Weighted clusters for a compass-type model on the J₁–J₂ pyrochlore lattice, K = (−1, −0.6)

Spins 1/2 with Pauli matrices σ = (X, Y, Z) sit on the infinite J₁–J₂ pyrochlore lattice. Its 3D cell has four sites (A1 to A4), and A2(−1,0,0) is A2 shifted by (−1,0,0) cells. Each cell's 36 bonds form two symmetry classes:
class 1, K₁ = −1: x-bonds A1–A2, A1–A2(−1,0,0), A1–A3, A1–A3(0,0,−1), A1–A4, A1–A4(0,1,0), A2–A3(1,0,0), A2–A3(0,0,−1), A2–A4(1,0,0), A2–A4(0,1,0), A3–A4, A3–A4(0,1,1) (first neighbours, making a connected net)
class 2, K₂ = −0.6: y-bonds A1–A2(0,−1,0), A1–A2(0,0,1), A1–A2(−1,1,0), A1–A2(−1,0,−1), A1–A3(1,0,0), A1–A3(0,1,0), A1–A3(−1,0,−1), A1–A3(0,−1,−1), A1–A4(1,0,0), A1–A4(0,0,−1), A1–A4(−1,1,0), A1–A4(0,1,1), A2–A3, A2–A3(0,1,0), A2–A3(1,0,−1), A2–A3(1,−1,−1), A2–A4, A2–A4(0,0,−1), A2–A4(1,1,0), A2–A4(1,1,1), A3–A4(0,1,0), A3–A4(0,0,1), A3–A4(−1,1,0), A3–A4(1,0,1) (second neighbours, making a connected net)
H = Σ K σᵞᵢσᵞⱼ counts each bond once. Here γ is the bond's own axis. Bound the ground-state energy per site, e.

Bounds are rounded outwards (lower ones down, upper ones up), and a tiny safety margin can shift even round values. Unless stated otherwise, gaps and percentages come from the printed numbers.

Let k₁, k₂ be the means of ⟨σᵞσᵞ⟩ over each class. Then e = −3k₁ − 3.6 k₂. A site's half of its bonds splits by axis into anticommuting sums, with norms (3, 3.6) at A1. Their squares add, so e ≥ −√(3² + 3.6²) ≥ −4.6862.

Any state bounds e from above. These repeat a unit along the given cell vectors, perhaps with commuting or disjoint gates on top, so that interval arithmetic can evaluate them on the infinite lattice.
optimized unit | repeated by | e ≤
four unentangled spins | (1,0,0) (0,1,0) (0,0,1) | −3.6 + 10⁻⁶
four spins with 36 commuting gates exp(−iθSᶻSᶻ), one a bond, in local axes | (1,0,0) (0,1,0) (0,0,1) | −3.7213
one 16-site cluster | (1,0,2) (1,0,0) (1,−2,0) | −3.6750
one 16-site cluster joined by four 4-site gates | (1,0,2) (1,0,0) (1,−2,0) | −3.7178

For Anderson's cluster bound, spread one cell's total couplings, −12 for k₁ and −14.4 for k₂, over the matching terms in a cluster, to make an operator W. Averaged over its symmetry copies, ⟨W⟩ = 4e in the ground state, so e ≥ λ/4 for its lowest eigenvalue λ. The weights can be tuned, and other terms added with weights that cancel over equivalent places, since neither changes that average. These are six of 50 clusters tried with tuned weights, each the best trade-off of bound and simplicity in its size range, except III, picked as a weaker contrast:
I, a triangle with two of its 36 neighbours: A1, A3, A2(0,−1,0), A1(0,−1,0), A3(0,−1,−1)
II, a triangle with four of its 33 neighbours: A1, A2, A4, A3, A3(0,0,−1), A2(0,−1,0), A4(1,0,0)
III, A1 with six of its 18 neighbours: A1, A2, A3, A4, A2(−1,0,0), A3(0,0,−1), A4(0,1,0)
IV, a square with five of its 42 neighbours: A1, A2, A1(1,−1,0), A2(0,−1,0), A4, A4(1,0,0), A3(0,−1,−1), A3(0,0,−1), A3
V, a square with seven of its 43 neighbours: A1, A2, A1(0,1,0), A2(−1,1,0), A4(0,1,0), A3(0,1,0), A3(0,0,−1), A1(1,0,0), A2(−1,0,0), A2(0,1,0), A1(−1,1,0)
VI, a square with ten of its 42 neighbours: A1, A2, A1(1,−1,0), A2(0,−1,0), A4, A4(1,0,0), A3(0,0,−1), A3(1,−1,0), A4(0,1,0), A4(1,−1,0), A3, A3(1,0,0), A3(0,−1,−1), A3(1,−1,−1)

The table has certified lower bounds on e, with the number of free weights in brackets. The gap is from a row's best bound to the best trial state's energy, relative to that energy's magnitude, 3.7213.
cluster | sites | bonds by class | equal weights | tuned weights | added pair terms | added four-site terms | gap | seconds
I | 5 | 4+4 | −4.2484 | −4.2001 (3) | −4.0663 (9) | −4.0661 (24) | 9.3% | 0.1
II | 7 | 8+8 | −4.0141 | −3.9426 (7) | −3.9006 (21) | −3.8778 (90) | 4.2% | 0.9
III | 7 | 12+6 | −4.0419 | −3.9810 (1) | −3.9094 (3) | −3.8966 (6) | 4.7% | 0.3
IV | 9 | 12+12 | −3.8902 | −3.8623 (11) | −3.8282 (45) | not run | 2.9% | 1
V | 11 | 16+16 | −3.9348 | −3.8211 (8) | −3.7704 (30) | not run | 1.3% | 3
VI | 14 | 24+22 | −3.8350 | −3.7865 (11) | −3.7583 (60) | not run | 0.99% | 60
On VI, tuned weights close 43% of the gap from −3.8350 and added pair terms 25%.

Number the sites of VI from 1 to 14. Each row's terms share its weight evenly.
for | terms | equal weight | mean in a ground state of that W | tuned weight
k₁ | 1–2, 3–4 | −1 | 0.189 | −1.9
k₁ | 1–5, 2–6, 3–6, 4–5 | −2 | 0.152 | −3.4
k₁ | 1–7, 2–7, 3–8, 4–8 | −2 | 0.232 | −1.8
k₁ | 1–9, 2–9, 3–10, 4–10 | −2 | 0.231 | −1.4
k₁ | 1–11, 2–12, 3–14, 4–13 | −2 | 0.166 | −2
k₁ | 5–11, 5–13, 6–12, 6–14 | −2 | 0.161 | −1.6
k₁ | 7–9, 8–10 | −1 | 0.297 | 0.1
k₂ | 1–4, 2–3 | −72/55 | 0.876 | −4.5
k₂ | 1–6, 2–5, 3–5, 4–6 | −144/55 | 0.898 | −5.6
k₂ | 1–12, 2–11, 3–13, 4–14 | −144/55 | 0.912 | −1.6
k₂ | 1–13, 2–14, 3–12, 4–11 | −144/55 | 0.911 | −1.5
k₂ | 5–7, 5–8, 6–7, 6–8 | −144/55 | 0.890 | −1
k₂ | 9–11, 9–12, 10–13, 10–14 | −144/55 | 0.905 | −0.2
Equal weights let k₁ be 0.152 on 1–5 but 0.297 on the equivalent 7–9. Tuning gives these two terms the weights −0.85 and 0.050, and both means become 0.180 in a mixture of the tuned W's lowest states. With these rounded weights, interval Cholesky factorization proves W ≥ −15.1462, so e ≥ −3.7866. The table's −3.7865 comes from a separate certificate, with the weights tuned to seven decimals.

That optimum still tells apart operators that the lattice makes equivalent. Added terms equalize the sets (a), (b) and (c) in turn, each the best of up to four tried, using six of the 49 further free weights.
set | added terms | mean just before its turn | weight
(a) | Y₅Y₉, Y₅Y₁₀, Y₆Y₉, Y₆Y₁₀ | 0.881 | −1.9
(a) | Y₇Y₁₁, Y₇Y₁₂, Y₈Y₁₃, Y₈Y₁₄ | 0.915 | 1.1
(a) | Y₁₁Y₁₃, Y₁₂Y₁₄ | 0.916 | 0.8
(b) | X₁X₃, X₂X₄ | 0.071 | −0.2
(b) | X₅X₆ | 0.069 | −0.1
(b) | X₇X₁₄, X₈X₁₂, X₈X₁₁, X₇X₁₃ | 0.133 | 0.2
(b) | X₁₁X₁₂, X₁₃X₁₄ | 0.132 | 0.1
(c) | Z₁Z₁₀, Z₂Z₁₀, Z₃Z₉, Z₄Z₉ | −0.008 | 0.1
(c) | Z₁₀Z₁₁, Z₁₀Z₁₂, Z₉Z₁₃, Z₉Z₁₄ | −0.062 | −0.1
The 13 earlier weights are now −1.8, −3.8, −1.6, −1.7, −1.6, −1.6, 0.1, −4.2, −5.1, −2.5, −2.4, −1.5, 1.3. With this rounding, W ≥ −15.1037, so e ≥ −3.7760, a gain of 0.0106. With unrounded weights, the three steps bring 65%, 25% and 10% of the gain. The table's −3.7583 comes from a separate certificate, with all 60 free weights tuned to seven decimals.

The best lower bound is the table's entry for VI with added pair terms, whose certificate isn't printed. So −3.7583 ≤ e ≤ −3.7213, which is 0.1213 to 0.1583 below the unentangled state's −3.6.
uncertified mean | optimum of cluster VI | best trial state | difference × coefficient in e
k₁ | 0.1481 | 0.0877 | 0.1812
k₂ | 0.9205 | 0.9607 | −0.1447
The last column adds up to 0.0365, which differs from cluster VI's gap of 0.0370 owing to rounding.

Retuning cluster V, without added terms, at other values of K₂ gives these bounds, beside its uncertified means:
K₂ | e ≥ | k₁ | k₂
−1.2 | −7.2711 | 0.06 | 0.99
−1 | −6.0914 | 0.07 | 0.98
−0.8 | −4.9281 | 0.11 | 0.96
−0.4 | −3.1740 | 0.90 | 0.20
−0.2 | −3.0341 | 0.99 | 0.06
0.2 | −3.0320 | 0.99 | −0.05
Used as a trial state at another K₂, the original ground state has energy e + (6k₂)(K₂ + 0.6), which can't be below that row's bound. Since e ≤ −3.7213, K₂ = −0.4 gives k₂ ≥ (−3.1740 + 3.7213)/1.2 ≥ 0.456 and K₂ = −1.2 gives k₂ ≤ (−7.2711 + 3.7213)/(−3.6) ≤ 0.987.